Free energy of a spin-1/2 Heisenberg cluster of seven sites

Quantum spins a, b, c, d, e, f, g of size 1/2 have H = ΣJ S·S′ = a·c + a·d + a·f + b·c + c·f + d·e + d·f + f·g. With ħ and Boltzmann's constant 1, bound F = −T ln Z at T = 1/2.

Bounds are rounded outwards (lower ones down, upper ones up), and the gaps between them come from the printed numbers.

There are 2⁷ = 128 states. With X = S(S + 1) = 3/4, the means mₙ of Hⁿ over them are m₁ = 0, m₂ = ΣJ²XX′/3 = (8×(3/4)²)/3 = 3/2 and, with two triangles, acf and adf, m₃ = (2/3)ΣΠ(JX) − ΣJ³XX′/6 = (2/3)(2×27/64) − (9/2)/6 = −3/16. Exact integer traces give the next ones as 39/8, −45/16, 5505/256, −3213/128.

Adding angular momenta, c·(a + b + f) ≥ −5/4, d·(a + e + f) ≥ −5/4 and f·(a + g) ≥ −1, so H ≥ −7/2. Parallel spins give the ceiling 2.

Z/128 is the mean over the spectrum of φ(x) = exp(−2x), whose derivatives alternate in sign. A Gauss, Radau or Lobatto rule replaces the spectrum by a few weighted nodes with the same first K moments. It fixes none, one or both of those two ends as nodes, and the others are the roots of an orthogonal polynomial. By Hermite's remainder it overestimates Z if it has a node at −7/2, and otherwise underestimates it.
K = 2: Radau gives (6/55) φ(−7/2) + (49/55) φ(3/7) ≈ 119.6 + 0.4, so F ≥ −4.820.
   Radau gives (8/11) φ(−3/4) + (3/11) φ(2) ≈ 3.259 + 0.005, so F ≤ −3.017.
K = 3: Lobatto gives (12/275) φ(−7/2) + (352/475) φ(−3/8) + (45/209) φ(2) ≈ 47.85 + 1.57 + 0.004, so F ≥ −4.377.
   Gauss, from the roots of 8x² + x − 12, gives 0.4745 φ((−1 − √385)/16) + 0.5255 φ((−1 + √385)/16) ≈ 6.248 + 0.051, so F ≤ −3.346.
K = 4: Radau, from the roots of 440x² − 204x − 549, gives (111/5555) φ(−7/2) + 0.5589 φ(−0.9090) + 0.4211 φ(1.373) ≈ 21.913 + 3.443 + 0.027, so F ≥ −4.044.
   Radau, from the roots of 352x² + 488x − 195, gives 0.284578 φ(−1.71027) + 0.5633 φ(0.3239) + (333/2189) φ(2) ≈ 8.704 + 0.295 + 0.003, so F ≤ −3.524.
K = 5: Lobatto, from the roots of 9636x² + 6754x − 7815, gives 0.010402 φ(−7/2) + 0.3894 φ(−1.317) + 0.4705 φ(0.6159) + 0.1297 φ(2) ≈ 11.41 + 5.42 + 0.14 + 0.002, so F ≥ −3.842.
   Gauss, from the roots of 1776x³ + 1312x² − 5608x − 1635, gives 0.16211 φ(−2.0565) + 0.5354 φ(−0.2801) + 0.3025 φ(1.598) ≈ 9.91 + 0.94 + 0.01, so F ≤ −3.618.
K = 6: Radau, from the roots of 51792x³ + 1824x² − 146648x − 2217, gives 0.0054481 φ(−7/2) + 0.24377 φ(−1.6929) + 0.4883 φ(−0.01512) + 0.2625 φ(1.673) ≈ 5.975 + 7.201 + 0.503 + 0.009, so F ≥ −3.735.
   Radau, from the roots of x³ + 1.9340x² − 1.5006x − 1.5827, gives 0.10176 φ(−2.2875) + 0.4636 φ(−0.6736) + 0.3332 φ(1.027) + 0.1014 φ(2) ≈ 9.87 + 1.78 + 0.04 + 0.002, so F ≤ −3.655.

Twenty traces took <0.01 s. Gaps are relative to −T ln 128 − F, which is 1.25 at the last row's midpoint, and some odd K are skipped.
K | F ≥ | F ≤ | gap
6 | −3.735 | −3.655 | 6.4%
7 | −3.692 | −3.668 | 1.9%
8 | −3.6804 | −3.6737 | 0.54%
9 | −3.6765 | −3.6749 | 0.13%
10 | −3.67566 | −3.67530 | 0.029%
12 | −3.675393 | −3.675380 | 0.0010%
14 | −3.67538231 | −3.67538208 | 1.8×10⁻⁵%
For the lower bound at K = 6, the bond-by-bond floor −6 gives −4.155, and the floor −2.83 from a certified diagonalization gives −3.694.

The susceptibility has χT = tr M²e^(−H/T)/Z, with M = ΣSᶻ. The same rules bound that trace, on the spectrum weighted by M², and it is divided by the opposite bound on Z. The mean of M² over all states is ΣX/3 = 7/4, that of M²H is (2/9)ΣJXX′ = 1, and higher powers of H give 49/16, 217/64, 77/8, 357/32. With K = 12:
T | F ≥ | F ≤ | χT ≥ | χT ≤
2 | −10.078 | −10.077 | 1.315 | 1.316
1 | −5.569 | −5.568 | 1.011 | 1.012
1/2 | −3.676 | −3.675 | 0.652 | 0.653
1/4 | −3.066 | −3.061 | 0.36 | 0.38
1/8 | −3.03 | −2.90 | 0.08 | 1.24